Enclosing the natural occupation numbers of BrF

BrF has a bond of 1.77 Å, with z pointing from Br to F. Ĥ is the Coulomb Hamiltonian of 10 electrons (34 more are frozen) in 8 orbitals: 4π⁴ 10σ² 5π⁴ of Hartree–Fock (RHF) in cc-pVTZ, and the span of their 3 most occupied MP2 natural virtuals. Its rounded integrals define a finite-basis problem, not the continuum one. Energies are in mEh, with totals counted from E(RHF) = −2671.865 Eh. The Fock levels are 4π −691 (91% on F), 10σ −660 (63% on F), 5π −453 (91% on Br), 11σ 246 (67% on Br) and 6π 1076. Percentages are uncertified weights of orbitals on atoms and, below, of vectors in excitations i → a of the RHF determinant (only the largest are listed).

ψ is the lowest of 326 ¹A₁ states (in C₂v), and n₁ ≥ … ≥ n₈ are the eigenvalues of its spin-summed one-electron density matrix. Given sharp floors L under its energy and β under the next level, bound them from the energies E and occupations of trial states φ: configuration interaction truncated by excitation rank. Bounds are rounded outwards. Widths are taken from the printed bounds; other table entries, intermediate steps and diagnostics use unrounded values.

As an exception, sums of occupations come from their rounded bounds. The margin (±) from Weyl's inequality is rounded up.

The second ¹A₁ level (51% 4π 5π → 11σ²), rounded down, is β = 553. A verified Cholesky factorization of Ĥ − β plus a rank-one term proves that only ψ lies below it (this step needs the whole matrix, and is not timed below). A converged Temple bound gives L ≈ −89.809. By Eckart, the angle between φ and ψ has sin²θ ≤ (E − L)/(β − L). Half of any orbital's occupation is a probability, sin²α, and no measurement separates two states by more than their angle, so α moves by at most θ. By min–max this holds for each n_k.

CISD lies 3.6697 above L, so θ ≤ arcsin √(3.6697/642.809) ≈ 0.07563. Its n₆ = 0.0391 has α = 0.1403, so ψ's lies between 2 sin²(0.1403 − θ) and 2 sin²(0.1403 + θ), in [0.008, 0.092]. Its n₅ = 1.9629 has α = 1.4341, so ψ's lies between 2 sin²(1.4341 − θ) and 2 sin²(1.4341 + θ), in [1.911, 1.993]. Weyl's inequality with the trace distance gives only n₆ = 0.0391 ± 0.152, which does not even prove it positive. The last column divides by the uncertified true n₆ = 0.0433.
φ | dimension | ms to find φ | E − L | θ ≤ | true θ (uncertified) | n₅ of φ | of ψ | n₆ of φ | of ψ | width/n₆
RHF | 1 | <0.1 | 89.8 | 0.384 | 0.19 | 2 | [1.720, 2] | 0 | [0, 0.280] | 6.5
CISD | 43 | 0.2 | 3.67 | 0.0757 | 0.029 | 1.9629 | [1.911, 1.993] | 0.0391 | [0.008, 0.092] | 1.9
CISDT | 127 | 0.4 | 2.76 | 0.0657 | 0.025 | 1.9626 | [1.918, 1.990] | 0.0398 | [0.011, 0.085] | 1.7
CISDTQ | 249 | 2 | 0.105 | 0.0128 | 0.0041 | 1.9593 | [1.951, 1.967] | 0.0432 | [0.036, 0.051] | 0.35
CISDTQ5 | 308 | 2 | 0.00951 | 0.00385 | 0.0012 | 1.9592 | [1.9569, 1.9614] | 0.0433 | [0.0411, 0.0456] | 0.10

With CISDTQ5's θ ≤ 0.00385:
occupation | φ's natural orbital | in φ | α | in ψ
n₁, n₂ | 77% 5π | 1.9985 | 1.5434 | [1.99805, 1.99890]
n₃, n₄ | 77% 4π | 1.9843 | 1.4820 | [1.9828, 1.9857]
n₅ | 100% 10σ | 1.9592 | 1.4274 | [1.9569, 1.9614]
n₆ | 100% 11σ | 0.0433 | 0.1477 | [0.0411, 0.0456]
n₇, n₈ | 100% 6π | 0.0160 | 0.0895 | [0.0146, 0.0174]

The weak occupations, from n₆ on, add up to [0.070, 0.081], while 10 less the others gives [0.069, 0.082]. Between 0.02 and 1.98, a common rule for choosing active orbitals, lie n₅ to n₆, and provably no others. Lowering L by 0.1 would widen n₆ to [0.036, 0.052], by 1 to [0.023, 0.070] and by 10 to [0.001, 0.145].

Varying Br–F, with new orbitals, CISDTQ5 gives:
Br–F | E − L | β − L | θ ≤ | n₅ of φ | of ψ | n₆ of φ | of ψ
1.50 Å | 0.00425 | 787 | 0.00233 | 1.9802 (10σ) | [1.9792, 1.9811] | 0.0228 (11σ) | [0.0217, 0.0238]
1.77 Å | 0.00951 | 643 | 0.00385 | 1.9592 (10σ) | [1.9569, 1.9614] | 0.0433 (11σ) | [0.0411, 0.0456]
2.10 Å | 0.0187 | 364 | 0.00717 | 1.9036 (10σ) | [1.897, 1.910] | 0.0997 (11σ) | [0.093, 0.107]
2.40 Å | 0.0322 | 198 | 0.0128 | 1.8001 (10σ) | [1.784, 1.816] | 0.2036 (11σ) | [0.188, 0.220]
2.80 Å | 0.0567 | 88 | 0.0255 | 1.5745 (10σ) | [1.532, 1.616] | 0.4284 (11σ) | [0.387, 0.471]

So n₆ rises at each step from 1.50 Å to 2.80 Å.